Periodic minorants for the fluxonium potential φ² + 10 cos φ + 5 cos 2φ

A Josephson junction shunted by an inductor, at half a flux quantum, has H = 4n² + V in units of its charging energy, with V = φ² + 10 cos φ + 5 cos 2φ. Here n = −i d/dφ, and φ runs over the whole line. Bound the two lowest levels, E₀ and E₁.

Bounds, including those on π² and E₁ − E₀, are rounded outwards (lower ones down, upper ones up). Gaps come from the printed numbers.

Replacing the cosines by −15 leaves an oscillator of frequency 4, so E₀ ≥ −13.00 and E₁ ≥ −9.00. To do better, take a whole number M, put z = cos(φ/M), and keep the first J of the positive terms in φ² = M²[2(1 − z) + (1/3)(1 − z)² + (4/45)(1 − z)³ + …], for |φ| ≤ πM. Neumann cuts at ±πM only lower the levels, so in each parity the lesser of the inner level and the least V outside is a lower bound. With M = 2, V > 24.2 outside, as π² > 9.8, and J = 1 gives V ≥ 40z⁴ − 20z² − 8z + 3 inside. The inner problem's lowest even and odd states ψ have the sign of a factor G, so μₜ = ∫zᵗGψ dφ are moments of a positive measure (Handy and Bessis). Write (H − E)Gh(z) = GR, with primes for d/dz. Then ∫GRψ dφ = 0 is their recursion.
For E₀, with G = 1 and μ₀ = 1:
  R = (z² − 1)h″ + zh′ + (40z⁴ − 20z² − 8z + 3 − E)h
  40μₜ₊₄ − 20μₜ₊₂ − 8μₜ₊₁ + [(t² + 3) − E]μₜ − t(t − 1)μₜ₋₂ = 0
  μ₄ = −0.075 + 0.025E + 0.2μ₁ + 0.5μ₂
  μ₅ = −0.1μ₁ + 0.025Eμ₁ + 0.2μ₂ + 0.5μ₃
  μ₆ = (1 + E + 8μ₁ + 6μ₂ + 2Eμ₂ + 16μ₃)/80
At E = 1.05,
  h = z⁸ + 20z⁷ + 10z⁶ − 31z⁵ − 30z⁴ − 4z³ + 10.3z² + 16.56z + 11.02
  h′ = 8z⁷ + 140z⁶ + 60z⁵ − 155z⁴ − 120z³ − 12z² + 20.6z + 16.56
  h″ = 56z⁶ + 840z⁵ + 300z⁴ − 620z³ − 360z² − 24z + 20.6
  R = 40z¹² + 800z¹¹ + 380z¹⁰ − 1648z⁹ − 1494.05z⁸ + 1399z⁷ + 1583.5z⁶ − 693.05z⁵ − 571.7z⁴ + 162.6z³ + 68.405z² − 15.308z + 0.889
R is positive for −1 < z < 1, with minimum 0.053 at z ≈ 0.581. As h > 0 too, the local energy E + R/h exceeds E, and E₀ > 1.05 (Barta).
For E₁, with G = sin(φ/4) and μ₀ = 1:
  R = (z² − 1)h″ + (2z + 1)h′ + (40z⁴ − 20z² − 8z + 3.25 − E)h
  40μₜ₊₄ − 20μₜ₊₂ − 8μₜ₊₁ + [0.25(4t² + 4t + 13) − E]μₜ + tμₜ₋₁ − t(t − 1)μₜ₋₂ = 0
  μ₄ = (−13 + 4E + 32μ₁ + 80μ₂)/160
  μ₅ = (−4 − 21μ₁ + 4Eμ₁ + 32μ₂ + 80μ₃)/160
  μ₆ = (3 + 4E + 16μ₁ + 6μ₂ + 8Eμ₂ + 64μ₃)/320
At E = 1.3,
  h = z⁸ + z⁷ − 1.5z⁶ − 2.6z⁵ − z⁴ + 0.654z³ + 1.35z² + 1.473z + 0.714
  h′ = 8z⁷ + 7z⁶ − 9z⁵ − 13z⁴ − 4z³ + 1.962z² + 2.7z + 1.473
  h″ = 56z⁶ + 42z⁵ − 45z⁴ − 52z³ − 12z² + 3.924z + 2.7
  R = 40z¹² + 40z¹¹ − 80z¹⁰ − 132z⁹ + 55.95z⁸ + 156.11z⁷ − 20.125z⁶ − 80.23z⁵ + 6.378z⁴ + 16.8633z³ − 1.3695z² − 1.11765z + 0.1653
R is positive for −1 < z < 1, with minimum 0.0050 at z ≈ 0.657. Also h > 0, so E₁ > 1.3.

The table has the best bounds found for other M and J too, each with an exactly checked h. Diagonalization guides the choice of M, E and the highest moment, and the times leave out the lower orders run first. The gap is from E₀'s lower bound to its best upper bound, which is given below, relative to E₁ − E₀ ≈ 0.181.

M | J | highest moment in either parity | E₀ ≥ | E₁ ≥ | gap | seconds
2 | 1 | 16 | 1.24 | 1.38 | 3.5 | 0.3
2 | 2 | 20 | 1.73 | 1.89 | 0.76 | 0.3
3 | 1 | 24 | 1.59 | 1.76 | 1.5 | 0.6
3 | 3 | 32 | 1.8624 | 2.0425 | 0.026 | 1
4 | 4 | 48 | 1.86697 | 2.04752 | 6.5×10⁻⁴ | 4
5 | 8 | 56 | 1.8670862 | 2.047642026 | 7.7×10⁻⁶ | 8

For M = 3 and J = 3 the potential is 160z⁶ − 240z⁴ + 39.2z³ + 95.4z² − 56.4z + 16.8. Moments up to z⁸, z¹², z¹⁶, z²⁰, z²⁴ and z³² give E₀ ≥ −3.3, 0.3, 1.73, 1.846, 1.8605 and 1.8624.

From above, a Gaussian of variance v, and φ times it, have the energies
  1/v + v + 10 exp(−0.5v) + 5 exp(−2v)
  3/v + 3v + 10(1 − v) exp(−0.5v) + 5(1 − 4v) exp(−2v)

oscillator states of each parity | v | E₀ ≤ | E₁ ≤
1 | 2 | 6.28 | 3.19
4 | 0.7 | 1.899 | 2.064
12 | 0.5 | 1.8670876 | 2.047642076
45 | 0.4 | 1.8670876 | 2.047642071

So the best bounds put the transition energy E₁ − E₀ in [0.18055442, 0.18055588].